Flux 0 or π in the spinless t–V model on the diamond chain

Spinless fermions move on an infinite one-dimensional lattice with sites A, B and C in each cell. Each cell's bonds, with the far end's cell offset in brackets, are A–B, A–C, B–A(1), C–A(1). Coordination numbers are 4 for A, and 2 for B and C.

  H = Σ_bonds [−t T_ij + V n_i n_j],

with T_ij = c†_i c_j + h.c. and n_i = c†_i c_i. Here t = 1 and V = 4. In a second model t has the opposite sign on A–C, in every cell. Which has the lower ground-state energy per site e, at n = 1/6, 1/3, 1/2, 2/3 and 5/6 fermions per site?

Bounds are rounded outwards (lower ones down, upper ones up). Gaps come from the printed numbers.

Only the product of signs around a ring matters. The mean diagonal element of the k-th power of the matrix −t_ij sums closed walks of k steps. For k = 2 to 6 it is 8/3, 0, 16, 0 and 320/3 in the first model, and 8/3, 0, 32/3, 0 and 128/3 in the second, so rings of four sites tell them apart.

Lower bounds come from Anderson's argument. In a symmetry-averaged state equivalent terms have equal means, so one cell of H − μ Σ n_i has the same mean as any cluster operator h with the same total coefficient for each type of term. That mean is at least the lowest level of h over all particle numbers. The equivalent sites are B ~ C. In the second model the symmetries may change signs of c, so within a type a hopping on a reversed bond counts with a minus sign. The coefficients are optimized on the sites A0 B0 C0 A1 B1 C1, and then on A0 B0 C0 A1 B1 C1 A2 B2 C2 A3 B3 C3 A4, in 2 s a point. Sites are named by position, so B1 is site B of cell 1. Upper bounds are from matrix-product states of bond dimension up to 56. The gap between the two is given relative to the energy that the upper bound gains over uncorrelated sites, filled at random.

For the first model at n = 1/2, with sites numbered from 1 as listed, the coefficients on six sites, at μ = 0.99, round to
  h = −0.73(T_12 + T_13)/2 − 1.78(T_24 + T_34)/2 − 1.49(T_45 + T_46)/2 + 4.16(n_1 n_2 + n_1 n_3)/2 + 7.37(n_2 n_4 + n_3 n_4)/2 + 4.47(n_4 n_5 + n_4 n_6)/2 − 0.29 n_1 − 0.7 n_4 − 1.79(n_2 + n_3)/2 − 0.19(n_5 + n_6)/2.
With 0, 1, 2, … fermions the lowest levels are about 0.00, −2.367, −2.367, −2.373, −2.373, 1.53, 13.03. The proved minimum gives e ≥ [−2.3732 + 0.99 × 1.5]/3 ≥ −0.2961. A separate certificate, not shown, has less rounded coefficients, and its own minimum over all particle numbers gives −0.2953.

For the second, the coefficients on six sites, at μ = 0.98, round to
  h = −0.31 T_12 + 0.31 T_13 − 0.93 T_24 − 0.93 T_34 − 0.76 T_45 + 0.76 T_46 + 2.09 n_1 n_2 + 2.09 n_1 n_3 + 3.87 n_2 n_4 + 3.87 n_3 n_4 + 2.04 n_4 n_5 + 2.04 n_4 n_6 − 0.11 n_1 − 0.87 n_4 − 0.53 n_2 − 0.53 n_3 − 0.45 n_5 − 0.45 n_6.
The levels are about 0.00, −2.393, −2.384, −2.23, −2.384, 1.70, 13.06. The proved minimum gives e ≥ [−2.3931 + 0.98 × 1.5]/3 = −0.3077. A separate certificate with less rounded coefficients gives −0.3052.

The table's other lower bounds, including all those on 13 sites, come from separate certificates that are not shown. Unless stated otherwise, what follows uses the better lower bound in each row.
n | model | lower bound, 6 sites | lower bound, 13 sites | upper bound | uncorrelated sites | gap
1/6 | first | −0.4715 | −0.4172 | −0.4073 | 0.1481 | 1.8%
1/6 | second | −0.3334 | −0.3334 | −0.3333 | 0.1481 | 0.021%
1/3 | first | −0.4540 | −0.4076 | −0.3629 | 0.5926 | 4.7%
1/3 | second | −0.4496 | −0.4309 | −0.4291 | 0.5926 | 0.18%
1/2 | first | −0.2953 | −0.2617 | −0.1898 | 1.3333 | 4.7%
1/2 | second | −0.3052 | −0.2752 | −0.1848 | 1.3333 | 6.0%
2/3 | first | −0.1095 | −0.1074 | −0.1073 | 2.3704 | 0.0040%
2/3 | second | −0.1096 | −0.1095 | −0.1093 | 2.3704 | 0.0081%
5/6 | first | 2.5168 | 2.5453 | 2.5483 | 3.7037 | 0.26%
5/6 | second | 2.5879 | 2.5879 | 2.5880 | 3.7037 | 0.0090%

The second energy minus the first lies, at
  n = 1/6: between −0.3334 + 0.4073 = 0.0739 and −0.3333 + 0.4172 = 0.0839, so the first model is lower.
  n = 1/3: between −0.4309 + 0.3629 = −0.068 and −0.4291 + 0.4076 = −0.0215, so the second model is lower.
  n = 1/2: between −0.2752 + 0.1898 = −0.0854 and −0.1848 + 0.2617 = 0.0769, so these bounds do not decide. The trial energies differ by 0.005.
  n = 2/3: between −0.1095 + 0.1073 = −0.0022 and −0.1093 + 0.1074 = −0.0019, so the second model is lower.
  n = 5/6: between 2.5879 − 2.5483 = 0.0396 and 2.5880 − 2.5453 = 0.0427, so the first model is lower.
The 6-site bounds already decide n = 1/6 and 5/6. By continuity the two energies cross between n = 1/6 and 1/3, and between n = 2/3 and 5/6.